Certifying the spin gap of m-divinylbenzene in the Pariser–Parr–Pople model

The molecule is C₁₀H₁₀, with the SMILES C=Cc1cccc(C=C)c1. Its 10 carbons, numbered in that order, have one π orbital each, and the 10 bonds are 1–2–…–9, 3–10 and 7–10. The Hamiltonian is H = −t Σ hᵢⱼ + U Σ nᵢ↑nᵢ↓ + Σ Vᵢⱼ(nᵢ − 1)(nⱼ − 1), where hᵢⱼ = Σσ (c†ᵢσ cⱼσ + h.c.) hops along a bond. Here t = 2.4 eV and U = 11.26 eV. The geometry is idealized as flat, with bonds of 1.4 Å, regular rings, radial bonds from the rings and 120° angles in the chains; 1–2–3–10 and 10–7–8–9 are trans. The last sum has each pair of atoms once. At r Å apart, Vᵢⱼ is Ohno's form U/√(1 + (Ur/14.4)²) rounded to 0.01 eV, which at the shortest distances gives 7.59 eV at 1.40 Å, 5.25 eV at 2.425 Å and 4.68 eV at 2.80 Å.

For 10 π electrons in this finite lattice model, E(S) is the lowest energy with total spin S. Which spin lies lowest, and by how much?

Bounds are rounded outwards (lower ones down, upper ones up). Gaps and percentages come from the rounded numbers.

The Hückel levels are ±5.332, ±3.883, ±2.976, ±1.743 and ±1.483 eV, so 10 free electrons close a shell below a gap of 2.966 eV. Atom by atom, the frontier orbitals are (0.43, 0.26, −0.26, −0.43, 0, 0.43, 0.26, −0.26, −0.43, 0) at −1.483 eV and (0.43, −0.26, −0.26, 0.43, 0, −0.43, 0.26, 0.26, −0.43, 0) at 1.483 eV. Atoms 1, 3, 5, 7 and 9 form one sublattice, against five in the other, so Ovchinnikov's rule suggests S = 0. The table has the first four of the six possible spins.

S | multiplets | free electrons | E(S) ≤ (Lanczos vector)
0 | 19,404 | −30.83 | −22.230
1 | 29,700 | −27.87 | −19.792
2 | 12,375 | −24.38 | −17.158
3 | 1,925 | −18.43 | −12.874

The trial states suggest Δ = E(1) − E(0) ≈ 2.438 eV, but a positive lower bound on Δ needs a lower bound on E(1) above −22.230 eV. We minimize ⟨H⟩ over moments for which ⟨A†B⟩ is a positive semidefinite matrix, and verify the dual solution in interval arithmetic. The sector enters as ⟨A†Z⟩ = 0 for Z = Σnᵢ − 10 and the total Sᶻ − S and S⁺, which annihilate a multiplet's top state. Moments are averaged over particle–hole conjugation and the symmetry (1↔9, 2↔8, 3↔7, 4↔6). Rung 0 draws A and B from 1, cᵢσ, nᵢ, nᵢ↑nᵢ↓, cᵢ↑cᵢ↓ and the spins Sᵢ, and each later rung adds a family, all together with adjoints, spin-rotated images and i ↔ j.

rung | added | moments | seconds | E(0) ≥ | E(1) ≥ | Δ ≥ | Δ ≤
0 | – | 119 and 208 | 0.1 | −30.834 | −27.867 | −5.637 | 11.042
1 | nᵢ↓cᵢ↑ on the 10 atoms | 152 and 279 | 0.2 | −26.000 | −24.087 | −1.857 | 6.208
2 | c†c and cc on all 45 pairs (the D, Q and G conditions) | 852 and 2169 | 19 | −22.462 | −20.127 | 2.103 | 2.670
3 | Sᶻᵢcⱼ↑ + S⁻ᵢcⱼ↓ on the 10 bonds | 937 and 2337 | 21 | −22.459 | −20.124 | 2.106 | 2.667
4 | nᵢcⱼ↑ on the 10 bonds | 1088 and 2649 | 25 | −22.445 | −20.103 | 2.127 | 2.653
5 | c†ⱼ↓cᵢ↑cᵢ↓ on the 10 bonds | 1305 and 3093 | 33 | −22.424 | −20.090 | 2.140 | 2.632
6 | Sᶻᵢcₖ↑ + S⁻ᵢcₖ↓ on the 12 pairs i, k two bonds apart | 1641 and 3832 | 53 | −22.407 | −20.070 | 2.160 | 2.615

Rung 2 is the first to prove Δ > 0, and the last bracket is 19% as wide as the expected gap. For the other spins, rung 2 without the condition on S⁺ gives E(S) ≥ −17.362 eV for all S ≥ 2. So the ground state is a singlet, as the sublattice count suggested, and these bounds put every other spin at least 2.160 eV higher. The differences of each rung's two lower bounds, 1.913, 2.335, 2.335, 2.342, 2.334 and 2.337 eV from rung 1 on, are only estimates. At rung 2, a rotation-invariant mixture with only ⟨S²⟩ ≥ 2 has 852 moments and gives E(1) ≥ −21.488 eV, a loss of 1.361 eV. Keeping Sᶻ = 1 but dropping the condition on S⁺ gives −20.133 eV, a loss of 0.006 eV.

Some uncertified moments at rung 6, beside the symmetry-averaged trial states', are:

moment | S = 0, optimum | S = 0, trial | S = 1, optimum | S = 1, trial
⟨Sᶻ₁⟩ | 0.000 | 0.000 | 0.203 | 0.207
⟨Sᶻ₂⟩ | 0.000 | 0.000 | 0.079 | 0.075
⟨Sᶻ₃⟩ | 0.000 | 0.000 | 0.033 | 0.033
⟨Sᶻ₄⟩ | 0.000 | 0.000 | 0.139 | 0.146
⟨Sᶻ₅⟩ | 0.000 | 0.000 | −0.011 | −0.018
⟨Sᶻ₁₀⟩ | 0.000 | 0.000 | 0.103 | 0.096
⟨h₁₂⟩ | 1.738 | 1.756 | 1.208 | 1.216
⟨h₂₃⟩ | 0.690 | 0.666 | 1.000 | 0.999
⟨h₃₄⟩ | 1.185 | 1.198 | 0.910 | 0.896
⟨h₃,₁₀⟩ | 1.208 | 1.220 | 1.064 | 1.081
⟨h₄₅⟩ | 1.276 | 1.287 | 1.236 | 1.250
electrons per orbital at −1.743 | 1.904 | 1.913 | 1.597 | 1.614
electrons per orbital at −1.483 | 1.895 | 1.906 | 1.369 | 1.365
electrons per orbital at 1.483 | 0.105 | 0.094 | 0.631 | 0.635
electrons per orbital at 1.743 | 0.096 | 0.087 | 0.403 | 0.386

For the plain Hubbard model on the same graph, in units of t, the first rungs give these lower bounds on Δ.

model | E(0) ≤ | E(1) ≤ | difference | rung 1 | rung 2 | rung 3
Hubbard, U = 1t | −10.545 | −9.477 | 1.068 | 0.758 | 1.028 | 1.035
Hubbard, U = 2t | −8.633 | −7.758 | 0.875 | 0.274 | 0.728 | 0.757
Hubbard, U = 4t | −5.898 | −5.351 | 0.547 | −0.356 | 0.188 | 0.286